Testing a local energy with a kink for a linear-plus-quartic potential on the line

(a) A particle on the line has H = −d²/dx² + V with V = x⁴ + |x|/4 (ħ²/2m = 1). E₀ is its lowest energy. It is claimed that ξ = exp(|x| − 13x²/10 + |x|³/5) has Hξ/ξ ≥ C = 8/5 for x ≠ 0, and hence that E₀ ≥ C. Check the argument and its conclusion.
(b) As in (a), with V = x⁴ + |x|/2, ξ = exp(|x| − 27x²/20 + |x|³/6) and C = 17/10.
(c) As in (a), with V = x⁴ + |x|, ξ = exp(|x| − 3x²/2 + 4|x|³/15) and C = 146/75.

Bounds are rounded outwards (lower ones down, upper ones up). Gaps and percentages come from the rounded numbers as printed.

(a) The ground state has no node, so work among even states. By symmetry all formulas are written for x > 0.

With W = −ξ′/ξ = −3x²/5 + 13x/5 − 1 and U = V + W′ − W²,
  W′ = 13/5 − 6x/5 and W² = 9x⁴/25 − 78x³/25 + 199x²/25 − 26x/5 + 1
  U = 16x⁴/25 + 78x³/25 − 199x²/25 + 17x/4 + 8/5
  U − 8/5 = 16x⁴/25 + 78x³/25 − 199x²/25 + 17x/4 = x(x − 1)²(16x/25 + 21/5) + (1/5)x(x − 1/2)² ≥ 0
so the premise is right. But W jumps from 1 to −1 at the origin, which adds −2δ(x) to U. The argument proves only H + 2δ(x) ≥ 8/5.

The state ψ = e^(−a²x²/2) has ⟨xⁿ⁺²⟩/⟨xⁿ⟩ = (n + 1)/(2a²) and ⟨x⟩ = 1/(√π·a), and kinetic energy a²/2. So ⟨H⟩ = a²/2 + 3/(4a⁴) + 1/(4√π·a), which has a minimum near a = 1.22, and a = 5/4 gives E₀ ≤ 25/32 + 192/625 + 1/(5√π) < 1.202. That is less than C, so the conclusion is false.

A valid lower bound. For real W(x), integrating ‖ψ′ + Wψ‖² by parts gives H = A†A + U, with A = d/dx + W and U = V + W′ − W² (W(0) = 0 leaves no boundary term). As A†A ≥ 0, E₀ ≥ inf U, and a number lies under U if the difference can be written with no negative term. With W = bx² + ax, U = (1 − b²)x⁴ − 2abx³ − a²x² + (2b + 1/4)x + a, and inf U is largest near a = 1.06 and b = 0.276. For W = 3x²/10 + 21x/20,
  W′ = 3x/5 + 21/20 and W² = 9x⁴/100 + 63x³/100 + 441x²/400
  U = 91x⁴/100 − 63x³/100 − 441x²/400 + 17x/20 + 21/20
  U − 21/20 = 91x⁴/100 − 63x³/100 − 441x²/400 + 17x/20 = x(x − 5/6)²(91x/100 + 469/6000) + (1617/2000)x(x − 125/126)² ≥ 0
so E₀ ≥ 21/20 = 1.05.

So 1.050 ≤ E₀ ≤ 1.202, a gap of 13% of the zero-point energy. Numerically (uncertified) E₀ ≈ 1.1811. On the same scale the lower bound misses it by 11%, and the upper by 1.8%. C = 1.6 lies above the numerical E₀ by 35% of that scale.

(b) With W = −ξ′/ξ = −x²/2 + 27x/10 − 1 and U = V + W′ − W²,
  W′ = 27/10 − x and W² = x⁴/4 − 27x³/10 + 829x²/100 − 27x/5 + 1
  U = 3x⁴/4 + 27x³/10 − 829x²/100 + 49x/10 + 17/10
  U − 17/10 = 3x⁴/4 + 27x³/10 − 829x²/100 + 49x/10 = x(x − 1)²(3x/4 + 187/75) + (128/75)x(x − 19/16)² ≥ 0
so the premise is right. But W jumps from 1 to −1 at the origin, which adds −2δ(x) to U. The argument proves only H + 2δ(x) ≥ 17/10.

The state ψ = e^(−a²x²/2) has ⟨xⁿ⁺²⟩/⟨xⁿ⟩ = (n + 1)/(2a²) and ⟨x⟩ = 1/(√π·a), and kinetic energy a²/2. So ⟨H⟩ = a²/2 + 3/(4a⁴) + 1/(2√π·a), which has a minimum near a = 1.23, and a = 5/4 gives E₀ ≤ 25/32 + 192/625 + 2/(5√π) < 1.315. That is less than C, so the conclusion is false.

A valid lower bound. With W = bx² + ax, U = (1 − b²)x⁴ − 2abx³ − a²x² + (2b + 1/2)x + a, and inf U is largest near a = 1.16 and b = 0.199. For W = x²/6 + 7x/6,
  W′ = x/3 + 7/6 and W² = x⁴/36 + 7x³/18 + 49x²/36
  U = 35x⁴/36 − 7x³/18 − 49x²/36 + 5x/6 + 7/6
  U − 23/20 = 35x⁴/36 − 7x³/18 − 49x²/36 + 5x/6 + 1/60 = (x − 5/6)²(35x²/36 + 133x/108 + 7/432) + 5x/972 + 421/77760 ≥ 0
so E₀ ≥ 23/20 = 1.15.

So 1.150 ≤ E₀ ≤ 1.315, a gap of 13% of the zero-point energy. Numerically (uncertified) E₀ ≈ 1.2996. On the same scale the lower bound misses it by 12%, and the upper by 1.2%. C = 1.7 lies above the numerical E₀ by 31% of that scale.

(c) With W = −ξ′/ξ = −4x²/5 + 3x − 1 and U = V + W′ − W²,
  W′ = 3 − 8x/5 and W² = 16x⁴/25 − 24x³/5 + 53x²/5 − 6x + 1
  U = 9x⁴/25 + 24x³/5 − 53x²/5 + 27x/5 + 2
  U − 146/75 = 9x⁴/25 + 24x³/5 − 53x²/5 + 27x/5 + 4/75 = (x − 1)²(9x²/25 + 413x/75 + 4/75) + x³/75 ≥ 0
so the premise is right. But W jumps from 1 to −1 at the origin, which adds −2δ(x) to U. The argument proves only H + 2δ(x) ≥ 146/75.

The state ψ = e^(−a²x²/2) has ⟨xⁿ⁺²⟩/⟨xⁿ⟩ = (n + 1)/(2a²) and ⟨x⟩ = 1/(√π·a), and kinetic energy a²/2. So ⟨H⟩ = a²/2 + 3/(4a⁴) + 1/(√π·a), which has a minimum near a = 1.27, and a = 4/3 gives E₀ ≤ 8/9 + 243/1024 + 3/(4√π) < 1.550. That is less than C, so the conclusion is false.

A valid lower bound. With W = ax, U = x⁴ − a²x² + x + a, and inf U is largest near a = 1.37. For W = 7x/5,
  W′ = 7/5 and W² = 49x²/25
  U = x⁴ − 49x²/25 + x + 7/5
  U − 121/90 = x⁴ − 49x²/25 + x + 1/18 = (x − 5/6)²(x² + 5x/3 + 59/900) + (13/225)(x − 5/12)² ≥ 0
so E₀ ≥ 121/90 > 1.344.

So 1.344 ≤ E₀ ≤ 1.550, a gap of 13% of the zero-point energy. Numerically (uncertified) E₀ ≈ 1.5304. On the same scale the lower bound misses it by 12%, and the upper by 1.3%. C ≈ 1.9467 lies above the numerical E₀ by 27% of that scale.